Local energies of the spin-(½, 3/2) XX chain with rhombic anisotropy

Each cell n ∈ ℤ has spins aₙ and bₙ of lengths ½ and 3/2 (ħ = 1), and

H = Σₙ [aˣₙbˣₙ + aʸₙbʸₙ + bˣₙaˣₙ₊₁ + bʸₙaʸₙ₊₁ − [(bˣₙ)² − (bʸₙ)²]].

Bound the ground-state energy per cell, e, by Barta's inequality with Jastrow functions.

Bounds are rounded outwards (lower ones down, upper ones and ⟨H⟩ up), but a fraction's decimal after ≈ is rounded to the nearest. Gaps come from the printed bounds.

Turning every aₙ by π about z leaves no positive off-diagonal element. The ground state is then nonnegative, so for any ψ > 0, e is an average of the local energy Hψ/ψ per cell over configurations, and at least its minimum. For spins of length s and z component m, put ψ = φ Π √binomial(2s, s + m). A step from m to m ± 1 then contributes s ∓ m in place of a square root. A pattern lists the sites in the order a₁, b₁, a₂, … and repeats. Single and double arrows are m = ±½ and ±3/2.

For φ = 1 the local energy is −3 on ↑⇑, −2 on ↑↑, −6 on ↑⇓, −2.5 on ↑⇑↑↑, −4.5 on ↑⇑↑⇓ and −4 on ↑↑↑⇓, and a search of all patterns finds nothing lower than −6.

For φ = Πₙ u^((bᶻₙ)²), lowering aᶻₙ and raising bᶻₙ multiplies φ by u^(2bᶻₙ + 1); lowering bᶻₙ and raising aᶻₙ₊₁, by u^(−2bᶻₙ + 1); lowering bᶻₙ twice, by u^(−4bᶻₙ + 4) (with the values before the move).

pattern | local energy | at u = 4/3
↑⇑ | −3u⁻² | −1.6875
↑↑ | −2u² | −3.5556
↑↓ | −2 − u² | −3.7778
↑⇓ | −6u⁻² | −3.3750
↑↑↑↓ | −1 − 1.5u² | −3.6667
↑↓↑⇓ | −1 − 3u⁻² − 0.5u² | −3.5764

Each piece of the local energy depends on at most two consecutive spins, so a configuration is a path through overlapping words, and the lowest is a cycle. The table shows a few, including the lowest from a search of them all, the pattern ↑↓, so e ≥ −34/9 ≈ −3.7778.

For φ = Πₙ u^(2 (aᶻₙbᶻₙ + bᶻₙaᶻₙ₊₁)) v^((bᶻₙ)²), lowering aᶻₙ and raising bᶻₙ multiplies φ by u^(−2bᶻₙ₋₁ − 2bᶻₙ + 2aᶻₙ₊₁ − 1) v^(2bᶻₙ + 1); lowering bᶻₙ and raising aᶻₙ₊₁, by u^(−2aᶻₙ + 2bᶻₙ + 2bᶻₙ₊₁ − 1) v^(−2bᶻₙ + 1); lowering bᶻₙ twice, by u^(−4aᶻₙ − 4aᶻₙ₊₁) v^(−4bᶻₙ + 4).

pattern | local energy | at u = 18/19, v = 19/16
↑⇑ | −3u⁻⁴v⁻² | −2.6411
↑↑ | −u⁻⁴v² − u⁻²v² | −3.32181
↑↓ | −2u² − u⁴v² | −2.9309
↑⇓ | −3(u⁴v⁻² + u⁶v⁻²) | −3.2517
↑⇑↓⇓ | −1.5u⁻²v⁻² − 3v⁻² | −3.3126
↑↑↑⇓ | −0.5(u⁻⁴v² + u²v²) − 1.5(u²v⁻² + u⁴v⁻²) | −3.3197

With words of four spins, the search finds no cycle below the pattern ↑↑, so e ≥ −3.3219.

A matrix-product state of bond dimension 16 gives e ≤ −3.1950. Each row below optimizes one factor for every product of z components of its type and of even degree. Distances count places in the order above. The factors printed above were simplified, so a row of the same type can do better. A gap is the distance to −3.1950 as a fraction of |e| ≈ 3.1950.

products | factors | e ≥ | gap | some lowest patterns | ⟨H⟩ in ψ | time
one site | 1 | −3.646 | 14% | ↓⇑, ↓↑ | −3.120 | 0.01 s
pairs, distance ≤ 1 | 3 | −3.320 | 3.9% | ↓↓, ↑⇑↓⇓, ↑↑↑⇓ | −3.1875 | 0.01 s
pairs, distance ≤ 2 | 5 | −3.303 | 3.4% | ↓⇑, ↑⇑↓⇓, ↑⇓↓⇑ | −3.1878 | 0.02 s
pairs, distance ≤ 3 | 7 | −3.298 | 3.2% | ↓⇑, ↑↑↓↓, ↑↓↓↑ | −3.1875 | 0.08 s
pairs, distance ≤ 4 | 9 | −3.297 | 3.2% | ↑⇓, ↓⇑, ↓↓ | not computed | 0.5 s
degree ≤ 4, distance ≤ 2 | 13 | −3.225 | 0.94% | ↑⇓, ↓⇑, ↓↑ | −3.1934 | 0.3 s
degree ≤ 4, distance ≤ 3 | 25 | −3.213 | 0.56% | ↑⇑↓↑↑↓↓⇓, ↑↑↑↓↓⇓↓↓, ↑↑↓↓↑⇓↓⇑ | −3.19415 | 2 s

So local energies and that state give −3.213 ≤ e ≤ −3.1950. The lower bound comes from the optimized factors of the row “degree ≤ 4, distance ≤ 3”, by a separate certificate that is not printed. For comparison, locally translation-invariant density matrices on five spins give e ≥ −3.1965 (0.4 s), a gap of 0.0015, which is 12 times narrower than the 0.0180 of local energies. Altogether, with those density matrices, −3.1965 ≤ e ≤ −3.1950.